The quadrupole moment Θ_xx of 3-fluoropyrrole from energy bounds alone

3-Fluoropyrrole, C₄H₄FN, is the planar ring NH–CH–C(F)–CH–CH, numbered 1 to 5 in that order, with F6 on C3. The ring atoms lie on a circle in the yz plane, with z pointing from its centre to N1 and numbers increasing from +z towards +y, and outside bonds are radial. It has N1–C2 = 1.37, C2–C3 = 1.38, C3–C4 = 1.42, C4–C5 = 1.39, C5–N1 = 1.37, C3–F6 = 1.33, N–H = 1.01 and C–H = 1.09 Å. Ĥ is the Coulomb Hamiltonian of 8 π electrons (36 more are frozen) in 6 orbitals: π₁² π₂² π₃² π₄² of Hartree–Fock (RHF) in cc-pVDZ, and the 2 virtual π combinations closest to the STO-3G space. Its rounded integrals define a finite-basis problem, not the continuum one. Energies are in mEh, with totals counted from E(RHF) = −307.674 Eh. The Fock levels are π₁ −682 (83% on F6), π₂ −572 (49% on N1), π₃ −349 (40% on C4), π₄ −302 (40% on C2), π₅ 278 (34% on C5) and π₆ 359 (38% on C3). Percentages are uncertified weights of orbitals on atoms and, below, of vectors in excitations i → a of the RHF determinant (only the largest are listed).

ψ is the lowest of 105 ¹A′ states (in Cs), and A is the quadrupole moment Θ_xx, ½Σq(3x² − r²) over all charges q, about the centre of nuclear charge (in ea₀²). Operators are projected on these states. Enclose ⟨A⟩ in ψ from the concavity of the lowest energy of Ĥ + λA, using a sharp floor under the second level and these trial states, found anew at each λ in fixed orbitals: Ritz vectors in the Hartree–Fock determinant's Krylov spaces. Bounds are rounded outwards. Widths are taken from the printed bounds; other table entries, intermediate steps and diagnostics use unrounded values.

As exceptions, the worked example's bounds on ⟨A⟩, its δ, each λ* and ratios quoted in the text come from the printed numbers. The Ritz bound U is rounded up, and Temple's L down.

Shell by shell, RHF gives −28.148 (nuclei and frozen electrons) + 2×5.907 (π₁) + 2×2.297 (π₂) + 2×1.493 (π₃) + 2×1.516 (π₄) ≈ −5.72. A's spectrum lies between A₋ = −18.3 and A₊ = 2.1. With ψ as a trial state, the lowest ¹A′ level of Ĥ + λ(A + 5.7) obeys E₀(λ) ≤ E₀(0) + λ(⟨A⟩ + 5.7). So ⟨A⟩ is enclosed by a Ritz bound U ≥ E₀(0) and Temple's L = E − σ²/(β − E) ≤ E₀(±λ), where E and σ are a trial state's mean energy and spread. β is the second level (at λ = 0, 44% π₃ → π₅) rounded down, and is proved by an untimed Cholesky factorization after lifting the lowest state. λ is in mEh per ea₀².

Krylov 4 (4 functions) has U = −46.916. At λ = 10, L = −46.7019 − 12.379²/(279 + 46.7019) ≈ −47.173, so ⟨A⟩ ≥ −5.7 + (−47.173 + 46.916)/10 ≈ −5.73. At λ = −10, L = −48.8002 − 18.174²/(251 + 48.8002) ≈ −49.902, so ⟨A⟩ ≤ −5.7 + (−46.916 + 49.902)/10 ≈ −5.40.
λ | E | σ | β | L | ⟨A⟩
−50 | −72.179 | 38.4 | 170 | −78.278 | ≤ −5.07
−20 | −52.304 | 22.4 | 233 | −54.062 | ≤ −5.34
−10 | −48.800 | 18.2 | 251 | −49.902 | ≤ −5.40
−5 | −47.653 | 16.3 | 259 | −48.524 | ≤ −5.37
−2 | −47.161 | 15.3 | 263 | −47.920 | ≤ −5.19
0 | −46.916 | 14.7 | 266 | −47.609 | –
2 | −46.738 | 14.1 | 269 | −47.372 | ≥ −5.93
5 | −46.597 | 13.4 | 273 | −47.157 | ≥ −5.75
10 | −46.702 | 12.4 | 279 | −47.173 | ≥ −5.73
20 | −48.227 | 11.8 | 289 | −48.640 | ≥ −5.79
50 | −64.583 | 20.8 | 295 | −65.786 | ≥ −6.08

Summed over excited states, the uncertified curvature −E₀″(0) is χ = 2×0.673²/383 (79% π₄ → π₅) + 2×1.13²/446 (36% π₃ → π₅) + 2×1.14²/715 (70% π₁ → π₅) + 2×1.03²/773 (70% π₁ → π₆) + … ≈ 0.0171. If the uncertainty δ = U − L(0) = 0.693 and χ stayed constant, ±λ would give a width of 2δ/λ + χλ, which is least, 0.31, at λ* = √(1.386/0.0171) ≈ 9.0. Of the actual 0.33, rounding aside, about 53% comes from curvature, 37% from the errors of L and the rest from the error of U. Upper bounds E cannot replace L: doing so at λ = ±0.5 would claim [−5.5983, −5.5900], and miss the true −5.5862.

For each trial space, trying round λ in a range set by λ*, the excitation gap and A's spread, and with the width in units of 0.137, the distance from RHF's −5.723 to the uncertified true −5.586:
trial | dimension | ms each | δ | λ* | best λ tried | lower | upper | width
RHF | 1 | <0.1 | 150 | 130 | ±50 | −10 | 1 | 80
Krylov 2 | 2 | 0.5 | 18 | 46 | 50, −20 | −6.5 | −4.1 | 18
Krylov 4 | 4 | 0.8 | 0.69 | 9.0 | ±10 | −5.73 | −5.40 | 2.4
Krylov 6 | 6 | 1 | 0.032 | 1.9 | ±2 | −5.618 | −5.551 | 0.49
Krylov 8 | 8 | 2 | 0.0033 | 0.62 | ±0.5 | −5.597 | −5.575 | 0.16

From Krylov 4 to Krylov 8, δ shrinks 210-fold and the width 15-fold. The RHF value, −5.7227, is first excluded by Krylov 6, and Krylov 8 proves that correlation in this space raises ⟨A⟩ by 0.125 to 0.148 ea₀². ⟨A⟩ is negative, as Krylov 2 is the first to prove. Of the uncertified shift, 0.137, changes of occupation (chiefly π₂ −0.014, π₃ −0.036, π₄ −0.062, π₅ +0.067 and π₆ +0.048) supply 0.070. The other 0.067 is off-diagonal, A_pq times the density matrix, with its largest terms from π₁–π₃ (2×1.60×0.00665 ≈ 0.021), π₂–π₃ (2×0.863×0.00949 ≈ 0.016) and π₁–π₂ (2×1.45×0.00428 ≈ 0.012).